Which solvable potential comes closest to an attractive power law?

In the continuum in three dimensions, H = −∇² + V(r) (ħ = 1, mass ½), with V(r) = −1/r^(1/4). With n radial nodes, bound the levels (n = 2, ℓ = 1), (n = 0, ℓ = 4), (n = 0, ℓ = 6) and (n = 2, ℓ = 3) by pointwise comparison with solvable potentials. Errors, in brackets, are relative to the binding energy.

Bounds are rounded outwards (lower ones down, upper ones up). Errors and the gap come from the printed numbers.

Let U be V plus the centrifugal term. If U − W ≥ c everywhere, min–max puts each level above c plus W's level, and U − W ≤ c puts it below. Each c is proved in interval arithmetic, for rounded parameters. Only some of the forms tried are listed. On each side the last is the best, leaving aside any that barely improves on a simpler one. Errors are measured from the middle of the node count's interval.

For n = 2, ℓ = 1, U = −1/r^(1/4) + 2/r², and a validated node count gives −0.41210 < E < −0.41209.
- The Coulomb form, W = s(s − 1)/r² − b/r, has the level −b²/(2n + 2s)². With s = 2 and b = 1.99: W = 2/r² − 1.99/r and U − W ≥ −0.3757, tightest at r ≈ 16. Adding −(1.99/8)² ≈ −0.0619 gives E ≥ −0.438 (6.3%).
- The Pöschl–Teller form, W = α²s(s − 1)/sinh²(αr) − α²b(b + 1) sech²(αr), has the level −α²(b − s − 2n)² if b > s + 2n. With α = 0.059, s = 1.45 and b = 7.73: W = 0.0022713525/sinh²(0.059r) − 0.2349079749 sech²(0.059r) and U − W ≥ −0.40054, tightest at r ≈ 4.3 and 27. Adding −(0.059·2.28)² ≈ −0.01810 gives E ≥ −0.4187 (1.6%).
- From below, the search found no gain from moving s away from 2 in the Coulomb form.
- The oscillator form, W = s(s − 1)/r² + b²r², has the level b(4n + 2s + 1). With s = 2 and b = 0.00835: W = 2/r² + 0.0000697225r² and U − W ≤ −0.4893, tightest at r ≈ 28. Adding 0.00835·13 ≈ 0.1086 gives E ≤ −0.380 (7.8%).
- The trigonometric Rosen–Morse form, W = s(s − 1)α²/sin²(αr) − bα cot(αr), has the level −b²/(2n + 2s)² + α²(n + s)² inside a wall at π/α. With α = 0.043, s = 2.73 and b = 1.87: W = 0.0087326421/sin²(0.043r) − 0.08041 cot(0.043r) and U − W ≤ −0.41127, tightest at r ≈ 29. Adding 0.20339² − (1.87/9.46)² ≈ 0.00229 gives E ≤ −0.4089 (0.78%).
- From above, the search found no gain from moving s away from 2 in the oscillator form.
The gap is 2.4%. This is how far the two best curves lie from U:
r | 3.7 | 13 | 26 | 33 | 40
probability inside r | 2% | 16% | 47% | 85% | 98%
Pöschl–Teller, below | 0.0028 | 0.0197 | 0.0001 | 0.0033 | 0.0123
trigonometric Rosen–Morse, above | 0.0104 | 0.0060 | 0.0003 | 0.0008 | 0.0061

For n = 0, ℓ = 4, U = −1/r^(1/4) + 20/r², and a validated node count gives −0.406717 < E < −0.406716.
- Coulomb, with s = 5 and b = 2.42: W = 20/r² − 2.42/r and U − W ≥ −0.35192, tightest at r ≈ 21. Adding −(2.42/10)² ≈ −0.05856 gives E ≥ −0.4105 (0.93%).
- Pöschl–Teller, with α = 0.039, s = 4.08 and b = 8.98: W = 0.0191134944/sinh²(0.039r) − 0.1363126284 sech²(0.039r) and U − W ≥ −0.370586, tightest at r ≈ 15 and 27. Adding −(0.039·4.9)² ≈ −0.036519 gives E ≥ −0.40711 (0.097%).
- Oscillator, with s = 5 and b = 0.0104: W = 20/r² + 0.00010816r² and U − W ≤ −0.51385, tightest at r ≈ 23. Adding 0.0104·11 ≈ 0.11440 gives E ≤ −0.3994 (1.8%).
- Pöschl–Teller, with α = 0.015, s = 5 and b = 49.4: W = 0.0045/sinh²(0.015r) − 0.560196 sech²(0.015r) and U − W ≤ 0.04331, tightest at r ≈ 23. Adding −(0.015·44.4)² ≈ −0.44356 gives E ≤ −0.4002 (1.6%).
- Trigonometric Rosen–Morse, with α = 0.03, s = 5.85 and b = 2.81: W = 0.02553525/sin²(0.03r) − 0.0843 cot(0.03r) and U − W ≤ −0.379677, tightest at r ≈ 15 and 26. Adding 0.1755² − (2.81/11.7)² ≈ −0.026882 gives E ≤ −0.40655 (0.041%).

For n = 0, ℓ = 6, U = −1/r^(1/4) + 42/r², and a validated node count gives −0.3704085 < E < −0.3704084.
- Coulomb, with s = 7 and b = 3.23: W = 42/r² − 3.23/r and U − W ≥ −0.31963, tightest at r ≈ 30. Adding −(3.23/14)² ≈ −0.05323 gives E ≥ −0.3729 (0.67%).
- Pöschl–Teller, with α = 0.026, s = 5.66 and b = 12.9: W = 0.0178299056/sinh²(0.026r) − 0.12121356 sech²(0.026r) and U − W ≥ −0.335165, tightest at r ≈ 24 and 39. Adding −(0.026·7.24)² ≈ −0.035434 gives E ≥ −0.37060 (0.052%).
- Oscillator, with s = 7 and b = 0.00691: W = 42/r² + 0.0000477481r² and U − W ≤ −0.46922, tightest at r ≈ 33. Adding 0.00691·15 ≈ 0.10365 gives E ≤ −0.3655 (1.3%).
- Trigonometric Rosen–Morse, with α = 0.02, s = 8.2 and b = 3.81: W = 0.023616/sin²(0.02r) − 0.0762 cot(0.02r) and U − W ≤ −0.3432621, tightest at r ≈ 23 and 39. Adding 0.164² − (3.81/16.4)² ≈ −0.0270752 gives E ≤ −0.370337 (0.019%).

For n = 2, ℓ = 3, U = −1/r^(1/4) + 12/r², and a validated node count gives −0.374607 < E < −0.374606.
- Coulomb, with s = 4 and b = 2.83: W = 12/r² − 2.83/r and U − W ≥ −0.3341, tightest at r ≈ 25. Adding −(2.83/12)² ≈ −0.0556 gives E ≥ −0.390 (4.1%).
- Pöschl–Teller, with α = 0.034, s = 3.03 and b = 11.5: W = 0.0071104404/sinh²(0.034r) − 0.166175 sech²(0.034r) and U − W ≥ −0.35375, tightest at r ≈ 11 and 40. Adding −(0.034·4.47)² ≈ −0.02310 gives E ≥ −0.3769 (0.61%).
- Oscillator, with s = 4 and b = 0.00586: W = 12/r² + 0.0000343396r² and U − W ≤ −0.4523, tightest at r ≈ 38. Adding 0.00586·17 ≈ 0.0996 gives E ≤ −0.352 (6.0%).
- Trigonometric Rosen–Morse, with α = 0.026, s = 5.03 and b = 2.92: W = 0.0137031284/sin²(0.026r) − 0.07592 cot(0.026r) and U − W ≤ −0.36391, tightest at r ≈ 11 and 41. Adding 0.18278² − (2.92/14.06)² ≈ −0.009723 gives E ≤ −0.37363 (0.26%).

By these comparisons, the step from (n = 2, ℓ = 1) up to (n = 0, ℓ = 4) is between 0.001 and 0.013, which proves their order.